A ladder of bounds on the lowest ¹A₁, ³A₁ and ³B₂ levels of LiHe₂⁵⁺ (isosceles triangle with apex angle 30°, R = 1 bohr)

Two electrons move in the continuum around fixed nuclei: He(1) and He(2) are each a distance R from Li, at an angle of 30°, where R = 1. In atomic units Ĥ = h₁ + h₂ + 1/r₁₂, with h = −∇²/2 − 2/r_He(1) − 3/r_Li − 2/r_He(2). Energies omit the nuclear repulsion, 4/0.5176 + 2·6/1 ≈ 19.73. The point group is C2v, with He(1) at (0, 0.26, −0.41), Li at (0, 0, 0.55) and He(2) at (0, −0.26, −0.41). In each of the sectors ¹A₁ (totally symmetric), ³A₁ and ³B₂ (transforming like y), the levels are E₀ ≤ E₁ ≤ …, with each multiplet counted once. Enclose E₀.

Bounds are rounded outwards (lower ones and ρ down, upper ones up). Percentage gaps come from the printed numbers.

The simplest bound unites the centres. With the hydrogen-like g_A = −∇²/2 − 7/r_A, h = (2/7)g_He(1) + (3/7)g_Li + (2/7)g_He(2), so dropping the repulsion and filling each g's shells gives at least −49 for singlets (1s²) and −30.625 for triplets (1s 2s). The states of h below −2.09 are counted by the eigenvalues above 1 of its Birman–Schwinger kernel. Expanding that in 1518 Sturmians, with a bound on the rest, shows that eigenvalue number 14 is at most 0.942, so there are only 13: 6×a₁ + 3×b₂ + 3×b₁ + a₂. Gaussian orbitals |i⟩ approximate those, and 3×a₁ + 2×b₂ + 2×b₁ more allow for correlation. Bounds on their residuals prove h ≥ Σ eᵢ|i⟩⟨i| − 2.09(1 − P), where P projects on all 20. These are the main ones used below, with their radius about the centre of charge, their mean inverse distance from each kind of centre (which shows where they sit) and their e:

orbital | √⟨r²⟩ | ⟨1/r_He(1)⟩ | ⟨1/r_Li⟩ | e
1a₁ | 0.635 | 1.88 | 1.95 | −9.446
2a₁ | 0.783 | 1.65 | 2.31 | −7.298
1b₂ | 0.994 | 1.42 | 1.00 | −4.920
3a₁ | 1.6 | 0.87 | 0.81 | −3.591
4a₁ | 1.4 | 0.92 | 1.00 | −3.110
2b₂ | 1.5 | 0.86 | 0.89 | −2.931
5a₁ | 1.9 | 0.70 | 0.81 | −2.810
3b₂ | 2.2 | 0.64 | 0.54 | −2.325

¹A₁ has 9·10/2 (a₁⊗a₁) + 5·6/2 (b₂⊗b₂) + 5·6/2 (b₁⊗b₁) + 1·2/2 (a₂⊗a₂) = 76 configurations. ³A₁ has 9·8/2 (a₁⊗a₁) + 5·4/2 (b₂⊗b₂) + 5·4/2 (b₁⊗b₁) = 56 configurations. ³B₂ has 9·5 (a₁⊗b₂) + 5·1 (b₁⊗a₂) = 50 configurations. Without repulsion a configuration has its bare energy, the sum of its e. A state with an electron outside P is only known to lie above −9.446 − 2.09 = −11.536, a ceiling on every bound from these orbitals. Bazley's projection restores part of the repulsion: by Cauchy–Schwarz, 1/r₁₂ is at least the operator that is (Q r₁₂ Q)⁻¹ on a set Q of configurations and 0 elsewhere, so that replacement lowers every level.

Alone in Q, a configuration is lifted by 1/⟨r₁₂⟩, which is less than its true ⟨1/r₁₂⟩, while the others stay at their bare energies. The lowest few are:

sector | configuration | bare | ⟨r₁₂⟩ | bare + 1/⟨r₁₂⟩ | ⟨1/r₁₂⟩
¹A₁ | (1a₁)² | −9.446 − 9.446 = −18.892 | 0.8199 | −17.67 | 1.60
¹A₁ | 1a₁ 2a₁ | −9.446 − 7.298 = −16.744 | 0.6989 | −15.31 | 1.92
¹A₁ | (2a₁)² | −7.298 − 7.298 = −14.596 | 0.9820 | −13.58 | 1.47
¹A₁ | 1a₁ 3a₁ | −9.446 − 3.591 = −13.037 | 1.546 | −12.39 | 0.893
³A₁ | 1a₁ 2a₁ | −9.446 − 7.298 = −16.744 | 1.137 | −15.86 | 0.992
³A₁ | 1a₁ 3a₁ | −9.446 − 3.591 = −13.037 | 1.583 | −12.41 | 0.736
³A₁ | 1a₁ 4a₁ | −9.446 − 3.110 = −12.556 | 1.448 | −11.87 | 0.826
³A₁ | 1a₁ 5a₁ | −9.446 − 2.810 = −12.256 | 1.862 | −11.72 | 0.642
³B₂ | 1a₁ 1b₂ | −9.446 − 4.920 = −14.366 | 1.183 | −13.52 | 0.982
³B₂ | 1a₁ 2b₂ | −9.446 − 2.931 = −12.377 | 1.519 | −11.72 | 0.785
³B₂ | 2a₁ 1b₂ | −7.298 − 4.920 = −12.218 | 1.205 | −11.39 | 0.965
³B₂ | 1a₁ 3b₂ | −9.446 − 2.325 = −11.771 | 2.195 | −11.32 | 0.552

With Q made of all configurations of the lowest orbitals (15 s in all), each sector's first two levels are bounded as follows:

orbitals | size of Q in ¹A₁ | E₀ ≥ | E₁ ≥ | size of Q in ³A₁ | E₀ ≥ | E₁ ≥ | size of Q in ³B₂ | E₀ ≥ | E₁ ≥
1 | 1 | −17.673 | −16.744 | 0 | −16.744 | −13.037 | 0 | −14.366 | −12.377
2 | 3 | −17.616 | −15.310 | 1 | −15.865 | −13.037 | 0 | −14.366 | −12.377
3 | 4 | −17.605 | −15.308 | 1 | −15.865 | −13.037 | 2 | −13.520 | −12.377
4 | 5 | −17.599 | −15.308 | 1 | −15.865 | −13.037 | 2 | −13.520 | −12.377
6 | 12 | −17.568 | −15.284 | 6 | −15.840 | −12.404 | 4 | −13.506 | −12.377
9 | 21 | −17.562 | −15.244 | 12 | −15.831 | −12.395 | 10 | −13.497 | −11.771
13 | 34 | −17.557 | −15.243 | 21 | −15.831 | −12.391 | 21 | −13.479 | −11.716
16 | 53 | −17.509 | −15.192 | 37 | −15.803 | −12.357 | 35 | −13.463 | −11.679
20 | 76 | −17.473 | −15.096 | 56 | −15.784 | −12.345 | 50 | −13.438 | −11.676

For a normalized ψ of K symmetrized correlated Gaussians, λ = ⟨Ĥ⟩ is an upper bound and r = (Ĥ − λ)ψ is the residual. If λ < ρ ≤ E₁, then (Ĥ − E₀)(Ĥ − ρ) ≥ 0, which gives Temple's E₀ ≥ λ − ‖r‖²/(ρ − λ). Even with half its kinetic energy, h is certified to stay above −13.8. So with T the electrons' kinetic energy and any s > 0, Ĥ + c ≥ (T + s)/2 for c = 27.6 + s/2. Dividing the product by Ĥ + c discounts the residual's short wavelengths, and gives the weighted bound E₀ ≥ λ − μ(ρ + c)/(ρ − λ) for a certified μ ≥ 2⟨r|(T + s)⁻¹|r⟩. Both norms are rounded up far enough to cover the rounding of λ.

¹A₁ has ρ = −15.096, s = 5 and c = 30.1:

K | λ | ‖r‖² | μ | Temple's bound | weighted bound | seconds
4 | −17.213 | 26.8 | 0.341 | −29.9 | −19.630 | 0.3
8 | −17.347 | 18.4 | 0.113 | −25.53 | −18.101 | 0.9
16 | −17.387 | 10.5 | 0.0251 | −21.98 | −17.552 | 1.6
32 | −17.3958 | 5.23 | 0.00400 | −19.67 | −17.4219 | 3.1
64 | −17.39719 | 2.34 | 0.000466 | −18.42 | −17.40023 | 8.1
128 | −17.397341 | 0.855 | 4.62×10⁻⁵ | −17.769 | −17.397643 | 24
256 | −17.3973557 | 0.298 | 4.98×10⁻⁶ | −17.527 | −17.3973882 | 86

In the last row ρ − λ = 2.3013557, so the weighted bound subtracts 4.98×10⁻⁶·15.004/2.3013557 ≤ 0.0000325.

³A₁ has ρ = −12.345, s = 5 and c = 30.1:

K | λ | ‖r‖² | μ | Temple's bound | weighted bound | seconds
4 | −15.631 | 28.4 | 0.248 | −24.28 | −16.971 | 0.2
8 | −15.721 | 17.7 | 0.0840 | −20.97 | −16.163 | 0.6
16 | −15.7587 | 9.88 | 0.0172 | −18.66 | −15.8482 | 1.3
32 | −15.7652 | 4.20 | 0.00220 | −17.00 | −15.7767 | 2.9
64 | −15.76610 | 1.73 | 0.000276 | −16.272 | −15.76754 | 7.7
128 | −15.766194 | 0.836 | 3.28×10⁻⁵ | −16.011 | −15.766365 | 24
256 | −15.7662042 | 0.358 | 4.54×10⁻⁶ | −15.871 | −15.7662278 | 87

In the last row ρ − λ = 3.4212042, so the weighted bound subtracts 4.54×10⁻⁶·17.755/3.4212042 ≤ 0.0000236.

³B₂ has ρ = −11.676, s = 5 and c = 30.1:

K | λ | ‖r‖² | μ | Temple's bound | weighted bound | seconds
4 | −13.205 | 18.3 | 0.353 | −25.2 | −17.459 | 0.3
8 | −13.351 | 13.3 | 0.116 | −21.30 | −14.627 | 0.7
16 | −13.396 | 8.02 | 0.0356 | −18.06 | −13.778 | 1.6
32 | −13.4094 | 4.17 | 0.00582 | −15.82 | −13.4713 | 3.5
64 | −13.4115 | 2.11 | 0.000966 | −14.63 | −13.4218 | 8.3
128 | −13.41192 | 0.828 | 0.000163 | −13.889 | −13.41365 | 23
256 | −13.411980 | 0.338 | 2.31×10⁻⁵ | −13.607 | −13.412226 | 84

In the last row ρ − λ = 1.735980, so the weighted bound subtracts 2.31×10⁻⁵·18.424/1.735980 ≤ 0.000246.

Here are the lower bounds together. In brackets is each one's gap to the best upper bound, relative to the ionization energy (the ion's ground energy, from a separate trial function, less this level's upper bound: −9.445 + 17.397 = 7.952 for ¹A₁, −9.445 + 15.766 = 6.321 for ³A₁, −9.445 + 13.411 = 3.966 for ³B₂).

method | ¹A₁ | ³A₁ | ³B₂
united centres | −49 (397%) | −30.625 (235%) | −30.625 (434%)
bare | −18.892 (19%) | −16.744 (15%) | −14.366 (24%)
Bazley, one configuration | −17.673 (3.5%) | −15.865 (1.6%) | −13.521 (2.7%)
Bazley, 20 orbitals | −17.473 (0.95%) | −15.784 (0.28%) | −13.438 (0.66%)
Temple | −17.527 (1.6%) | −15.871 (1.7%) | −13.607 (4.9%)
weighted | −17.3973882 (0.00041%) | −15.7662278 (0.00037%) | −13.412226 (0.0062%)
E₀ ∈ | [−17.3973882, −17.3973557] | [−15.7662278, −15.7662042] | [−13.412226, −13.411980]

³A₁ − ¹A₁ is in [1.6311279, 1.6311840], and the first row whose bound on ³A₁ proves that order is "bare". ³B₂ − ¹A₁ is in [3.9851297, 3.9854082], and the first row whose bound on ³B₂ proves that order is "bare". Adding at least 19.727 for the centres puts ¹A₁ above 2.329, at least 9.551 above separated ground-state Li⁺ + He²⁺ + He²⁺ (at most −(3 − 5/16)² ≤ −7.222, by a screened 1s² trial function). Adding at least 19.727 for the centres puts ³A₁ above 3.960, at least 10.460 above separated ground-state Li²⁺ + He⁺ + He²⁺ (−9/2 − 2 = −6.5). The lowest triplet is ³A₁, as the same methods give ³B₂ ≥ −13.412226, ³B₁ ≥ −12.993 and at least −11.536 in every other sector. The last trial functions have these means, which are not bounds (Σ runs over the electrons, and equivalent centres are averaged):

state | kinetic energy | r₁₂ | 1/r₁₂ | Σ1/r_He(1) | Σ1/r_Li
¹A₁ | 7.433 | 0.910 | 1.396 | 3.656 | 3.867
³A₁ | 9.848 | 1.17 | 0.958 | 3.488 | 4.207
³B₂ | 7.151 | 1.26 | 0.922 | 3.166 | 2.941